Rydberg blockade on a 22-site patch of the square lattice, at detuning Δ = 2

22 atoms sit on a square grid of spacing 1 (dots are empty):
  .  1  2  3  4  .
  .  5  6  7  8  .
  9 10 11 12 13 14
 15 16 17 18 19 20
 21  .  .  .  . 22
A radius of 2.1 blockades 80 pairs. No such pair may be doubly excited. In units of half the Rabi frequency, H = −Σ σˣᵢ − Δk on the allowed configurations, where k counts excited atoms and Δ = 2. Bound the lowest energy E₀.

Bounds, including those on Hψ/ψ, ⟨k⟩ and the cliques' levels, are rounded outwards (lower ones down, upper ones up). Widths come from the printed bounds.

Keeping the blockade only inside the cliques {1,2,5}, {3,4,7,8}, {6,10,11,12,17}, {9,15,16,21}, {13,18,19,20}, {14,22} enlarges the space, which can only lower the energy. Each clique is then a superatom whose drive grows as √size, with lowest level −(2 + √(4 + 4×5))/2 > −3.45, −(2 + √(4 + 4×4))/2 > −3.237, −(2 + √(4 + 4×3))/2 = −3 and −(2 + √(4 + 4×2))/2 > −2.733, so E₀ ≥ −3.45 − 3×3.237 − 3 − 2.733 = −18.894.

Off-diagonal elements are ≤ 0, so E₀ ≥ min Hψ/ψ for any ψ > 0 (Barta). The N(k) configurations with k excitations leave at most F(k) atoms free to be excited. Take ψ = 0.86ᵏ. Then Hψ/ψ (last column) is lowest for an excited set that leaves the most free:
k | N | such a set | its free atoms | F | −k/0.86 − 2k − 0.86F ≥
0 | 1 | {} | {1…22} | 22 | −18.92
1 | 22 | {21} | {1…8,10…14,17,18,19,20,22} | 18 | −18.65
2 | 151 | {21,22} | {1…8,10,11,12,13,17,18} | 14 | −18.37
3 | 394 | {1,4,21} | {11,12,14,17,18,19,20,22} | 8 | −16.37
4 | 367 | {1,4,11,15} | {14,19,20,22} | 4 | −16.1
5 | 104 | {2,8,10,18,21} | {22} | 1 | −16.68
6 | 2 | {2,8,10,18,21,22} | {} | 0 | −18.98
So this ψ gives E₀ ≥ −18.98. From above, ψ = 1.1ᵏ weights the rows by N×1.21ᵏ ≈ 1, 26.6, 221, 698, 787, 270, 6.28. The unrounded weights give ⟨k⟩ ≥ 3.531, so E₀ ≤ −(2 + 2/1.1)⟨k⟩ ≤ −13.48.

Now let ψ be any function of k. Barta gives E₀ ≥ −16.67 if every ratio r(k) = ψ(k+1)/ψ(k) has F(k)r(k) ≤ 16.67 − 2k − k/r(k−1). Rounding each down:
  r(0) = 16.67/22 → 0.7577
  r(1) = (16.67 − 2 − 1/0.7577)/18 → 0.7416
  r(2) = (16.67 − 4 − 2/0.7416)/14 → 0.7123
  r(3) = (16.67 − 6 − 3/0.7123)/8 → 0.8072
  r(4) = (16.67 − 8 − 4/0.8072)/4 → 0.9286
  r(5) = (16.67 − 10 − 5/0.9286)/1 → 1.2855
and finally 16.67 − 12 − 6/1.2855 ≈ 0.0026 ≥ 0. This is a tridiagonal eigenproblem with squared off-diagonals (k+1)F(k) = 22, 36, 42, 32, 20, 6. Rayleigh's upper bound replaces F(k) by its mean (k+1)N(k+1)/N(k), giving 22, 2²×151/22 ≈ 27.5, 3²×394/151 ≈ 23.5, 4²×367/394 ≈ 14.9, 5²×104/367 ≈ 7.08, 6²×2/104 ≈ 0.692.

Or each excited atom brings its own factor:
atoms | neighbours | factor | true occupation ≈
21, 22 | 21: {9,15,16} | 1.33 | 0.79
1, 4 | 1: {2,3,5,6,10} | 0.89 | 0.05
15, 20 | 15: {9,10,16,17,21} | 0.59 | 0.02
9, 14 | 9: {5,10,11,15,16,21} | 0.59 | 0.02
2, 3 | 2: {1,3…7,11} | 0.94 | 0.34
5, 8 | 5: {1,2,6,7,9,10,11,16} | 0.94 | 0.37
16, 19 | 16: {5,9,10,11,15,17,18,21} | 0.54 | 0.001
17, 18 | 17: {6,10,11,12,15,16,18,19} | 1.05 | 0.38
10, 13 | 10: {1,5,6,9,11,12,15,16,17} | 0.94 | 0.34
6, 7 | 6: {1,2,3,5,7,8,10,11,12,17} | 0.46 | 0.004
11, 12 | 11: {2,5,6,7,9,10,12,13,16,17,18} | 0.54 | 0.01
Of the 1041 configurations, none is worse than the first of these three:
  {3,5,13,17,21,22} excited, none free: −12 − 3/0.94 − 1/1.05 − 2/1.33 ≥ −17.648
  {1,4,11,15,19} excited, none free: −10 − 2/0.89 − 2/0.54 − 1/0.59 ≥ −17.646
  {4,6,14,15,18} excited, none free: −10 − 1/0.89 − 1/0.46 − 2/0.59 − 1/1.05 ≥ −17.640
So E₀ ≥ −17.648, against −18.98 with one factor.

Barta's and Rayleigh's bounds, each optimized separately, with parameters counted after symmetry and widths relative to the 2.6746 that driving provably gains below −12:
  ψ(k), from the two tridiagonal eigenvalues (6 parameters): [−16.6695, −13.6645], 112%
  a factor per excited atom (11 parameters): [−17.6391, −14.2328], 127%
  × a function of k (16 parameters): [−16.1310, −14.3305], 67%
  × a factor per free atom (26 parameters, 0.2 s): [−15.2047, −14.5602], 24%
  × pair factors at distance 2 in the blockade graph (71 parameters, 0.5 s): [−14.9212, −14.6610], 9.7%
  eigenvector (all 1041 configurations): [−14.6747, −14.6746]

Eigenvectors also give E₀ ≥ −13.5885 at Δ = 1.75 and −15.8873 at 2.25. By concavity in Δ, the ground state's ⟨k⟩ lies between 4(14.6746 − 13.5885) = 4.3444 and 4(15.8873 − 14.6746) = 4.8508.